Contact forces on a line: energy bounds for AAAABB with masses 1 : 3

Particles on a continuous line, at zero total momentum, have H = Σpᵢ²/2mᵢ − Σgᵢⱼ δ(xᵢ − xⱼ), with ħ = 1, masses m_A = 1 and m_B = 3, and couplings g_AA = 2, g_AB = 1 and g_BB = −1. Like particles are bosons. Bound the bottom E of the spectrum of AAAABB, and test its stability.

Bounds given as decimals are rounded outwards (lower ones down, upper ones up), and decimal values of ε down. Percentages come from the printed numbers.

Pairs. If the kinetic energy is shared out as Σaᵢⱼpᵢⱼ², with pᵢⱼ conjugate to xᵢ − xⱼ, each attractive pair contributes at least −g²/4a. With μ the reduced mass, the naive a = 1/(10μ) drops the pairs' overall motion, and Hall and Post's a = (mᵢ + mⱼ)/(2μΣm) does not. Their optimized version also mixes spectators' momenta into each pᵢⱼ (particles are numbered alphabetically). Percentages are gaps to the best upper bound, relative to its size.
The attractive pairs AA and AB get a = (1/5, 2/15) and E ≥ 6 × (−5) + 8 × (−15/8) = −45 (142%), or a = (1/5, 4/15) and E ≥ 6 × (−5) + 8 × (−15/16) = −75/2 (102%). With p₁₂ = (p₁ − p₂)/2 and p₁₅ = (p₁ − p₅)/2 − (1/26)(p₂ + p₃ + p₄ + p₆), the shares can be a = (0.3868, 0.1950), rounded down, and E ≥ −25.77 (39%).

Orderings. Cut space into the orderings of the particles, and split each contact's g into shares y and y′ for the two orderings that meet there. In one ordering, give the particles numbers u that step up by y from left to right. Completing the squares |∂ᵢΨ + 2mᵢuᵢΨ|², with Σmu shifted to 0, absorbs those shares and leaves the energy ε = −2[Σmu² − (Σmu)²/Σm], so E ≥ min ε. One choice is y = g/2. Another is Barta's, 2mᵢuᵢ = −∂ᵢ ln ψ for ψ = exp(−Σκᵢⱼ|xᵢ − xⱼ|) with κ = μg, and then ε is ψ's local energy. Mirror images are counted together.
Here κ = 1 (AA), 3/4 (AB) and −3/2 (BB).
ordering | ε for y = g/2 | 2mu from ψ | its ε
AAAABB | −509/20 | −9/2, −5/2, −1/2, 3/2, 9/2, 3/2 | −73/4
AAABAB | −119/5 | −9/2, −5/2, −1/2, 3, 3, 3/2 | −79/4
AAABBA | −59/5 | −9/2, −5/2, −1/2, 3, 0, 9/2 | −25
AABAAB | −134/5 | −9/2, −5/2, 3/2, 1, 3, 3/2 | −19
AABABA | −71/5 | −9/2, −5/2, 3/2, 1, 0, 9/2 | −97/4
AABBAA | −29/4 | −9/2, −5/2, 3/2, −3/2, 5/2, 9/2 | −109/4
ABAAAB | −191/5 | −9/2, 0, −1, 1, 3, 3/2 | −16
ABAABA | −22 | −9/2, 0, −1, 1, 0, 9/2 | −85/4
BAAAAB | −58 | −3/2, −3, −1, 1, 3, 3/2 | −43/4
Halving is limited by BAAAAB, where u = (0, 1/2, 3/2, 5/2, 7/2, 4) and E ≥ −2[69 − 20²/10] = −58 (212%). Barta's choice is limited by AABBAA, and gives E ≥ −109/4 (47%).

Best shares. Maximizing min ε, with y + y′ ≥ g at each contact, is a convex problem, whose solution is rounded here. The last column compares its multipliers with the orderings' probabilities in the best one-term trial state, each rounded so that they add up to 1.
ordering | y | ε | probability
AAAABB | 1, 1, 1, 0.06, −0.5 | −18.99 | 0.124 / 0.118
AAABAB | 1, 1, 0.56, 0.94, −0.68 | −19.03 | 0.135 / 0.132
AAABBA | 1, 1, 0.64, −0.5, 1.68 | −18.94 | 0.131 / 0.104
AABAAB | 1, 1.09, 0.44, 1, −0.67 | −19.01 | 0.139 / 0.146
AABABA | 1, 1.14, 0.36, −0.17, 1.67 | −19.11 | 0.146 / 0.115
AABBAA | 1, 1.17, −0.5, 1.17, 1 | −18.89 | 0.067 / 0.051
ABAAAB | 1.63, −0.09, 1, 1, −0.66 | −18.96 | 0.131 / 0.165
ABAABA | 1.66, −0.14, 1, −0.14, 1.66 | −18.88 | 0.074 / 0.065
BAAAAB | −0.63, 1, 1, 1, −0.63 | −19.09 | 0.053 / 0.104
So E ≥ −19.11, and with six decimals in y, E ≥ −18.99 (2.1%, 0.1 s).

Upper bounds. The state exp(−Σ c × gap between neighbours) is continuous if each rate c depends only on the two groups that the gap separates, and an ordering then has weight Π1/c, as does its mirror image.
Barta's ψ has c = 9/2 (A|AAABB), 3/2 (B|AAAAB), 7 (AA|AABB), 9/2 (AB|AAAB), 6 (BB|AAAA), 15/2 (AAA|ABB) and 11/2 (AAB|AAB), and the weighted mean of its ε gives E ≤ −16.31. Rates (4.3, 3.4, 6.8, 6, 6.7, 7.6, 6.9) give −18.36, and a sum of six such terms gives −18.60 (7.9 s).

Result. The same method bounds the fragments, whose energies are the break-up thresholds. For the whole cluster, −18.99 ≤ E ≤ −18.60. The thresholds obey E(AAAAB) ≥ −14.89, E(AAAA) + E(BB) ≥ −10.00, E(AAABB) ≥ −9.17 and E(AAAB) + E(AB) ≥ −7.19, and the rest are no lower than the last, so AAAABB is stable by at least 3.7.